Elementary eigenfunctions of Be³⁺ beside an antiproton at E = −1/8

An electron in ℝ³ has H = −½Δ − 4/r_A + 1/r_B in atomic units, with A and B fixed R apart. In ξ = (r_A+r_B)/R and η = (r_B−r_A)/R, some eigenfunctions are an exponential times a polynomial. At which distances does that happen for axial angular momentum 3 and energy −1/8? Which levels are these, and what bounds follow at other R?

Bounds are rounded outwards (lower ones down, upper ones up). Slacks come from the printed bounds.

Put p = (1/4)R and ψ = (x+iy)³f(ξ)g(η), with AB along z. Then 2r_Ar_B(H + 1/8) acts on fg as X + Y, where
X = −(ξ²−1)∂² − 8ξ∂ + p²(ξ²−1) − 12pξ and Y = −(1−η²)∂² + 8η∂ + p²(1−η²) − 20pη,
the last coefficients being R times the charges' sum 3 and difference 5. A solution needs Xf = αf and Yg = −αg. With s = ξ − 1, X acts as follows on the powers of s that multiply e^(−ps):
1 → −4p − 4ps,
s → −8 − 8s − 2ps²,
s² → −20s + (4p − 18)s².
So it keeps polynomials of degree 2. In w = −η − 1, −Y has the same form, and keeps those of degree 6:
1 → −12p − 12pw,
w → −8 + (−8p − 8)w − 10pw²,
w² → −20w + (−4p − 18)w² − 8pw³,
w³ → −36w² − 30w³ − 6pw⁴,
w⁴ → −56w³ + (4p − 44)w⁴ − 4pw⁵,
w⁵ → −80w⁴ + (8p − 60)w⁵ − 2pw⁶,
w⁶ → −108w⁵ + (12p − 78)w⁶.

The leading minors of α minus the first tridiagonal matrix are
α + 4p,
α² + 4pα + 8α,
α³ + 26α² − 16p²α + 144α − 160p².
The leading minors of α minus the second tridiagonal matrix begin
α + 12p,
α² + 20pα + 8α + 96p²,
α³ + 24pα² + 26α² + 176p²α + 192pα + 144α + 384p³ − 672p²,
α⁴ + 24pα³ + 56α³ + 176p²α² + 624pα² + 924α² + 384p³α − 1152p²α + 3456pα + 4320α − 16128p³ − 20160p².
Eliminating α, the two determinants share a root, for p ≠ 0, exactly when 10616832p¹² − 1301594112p¹⁰ + 49124415488p⁸ − 529842054528p⁶ − 1346937860880p⁴ + 330421291200p² + 373530031875 = 0. That has 4 positive roots. The zeros of f on ξ > 1 and of g on |η| < 1 then say which level it is, by Sturm's theorem, and it is named after its united-atom limit.

p ≈ 0.7669, R₀ in [3.0675, 3.0676], α ≈ −18.41: f ≈ (ξ+0.46)(ξ−0.19)e^(−pξ) has no node and g ≈ (η+16.19)(η+11.11)(η+7.44)(η+4.54)(η+0.09)(η−0.52)e^(pη) has 2 nodes, so this is 6hφ.
p ≈ 5.046, R₀ in [20.183, 20.184], α ≈ 13.92: f ≈ (ξ−1.33)(ξ−1.84)e^(−pξ) has 2 nodes and g ≈ (η+3.06)(η+2.33)(η+1.82)(η+1.45)(η+1.19)(η−0.75)e^(pη) has one node, so this is 7gφ.
p ≈ 6.290, R₀ in [25.158, 25.159], α ≈ −9.77: f ≈ (ξ+0.75)(ξ−1.40)e^(−pξ) has one node and g ≈ (η+2.40)(η+1.84)(η+1.45)(η+1.19)(η−0.61)(η−0.85)e^(pη) has 2 nodes, so this is 7hφ.
p ≈ 7.723, R₀ in [30.891, 30.892], α ≈ −40.24: f ≈ (ξ+0.84)(ξ+0.60)e^(−pξ) has no node and g ≈ (η+1.91)(η+1.47)(η+1.20)(η−0.50)(η−0.74)(η−0.90)e^(pη) has 3 nodes, so this is 7iφ.

By the virial theorem the product RE falls along a level as R grows. So (−1/8)R₀/R is a lower bound at every R < R₀, and an upper bound at every R > R₀. Here it is beside enclosures from long Laguerre and Legendre series with proved tails, the slack being its distance from their nearer end:
level | R | bound | enclosure | slack/(−E)
6hφ | 3 | E ≥ −0.1279 | [−0.1250, −0.1249] | 2.3%
6hφ | 3.2 | E ≤ −0.1198 | [−0.1251, −0.1250] | 4.2%
7gφ | 19 | E ≥ −0.1328 | [−0.1235, −0.1234] | 7.5%
7gφ | 21 | E ≤ −0.1201 | [−0.1261, −0.1260] | 4.7%
7hφ | 24 | E ≥ −0.1311 | [−0.1236, −0.1235] | 6.1%
7hφ | 27 | E ≤ −0.1164 | [−0.1272, −0.1271] | 8.4%
7iφ | 30 | E ≥ −0.1288 | [−0.1239, −0.1238] | 4.0%
7iφ | 33 | E ≤ −0.1170 | [−0.1275, −0.1274] | 8.2%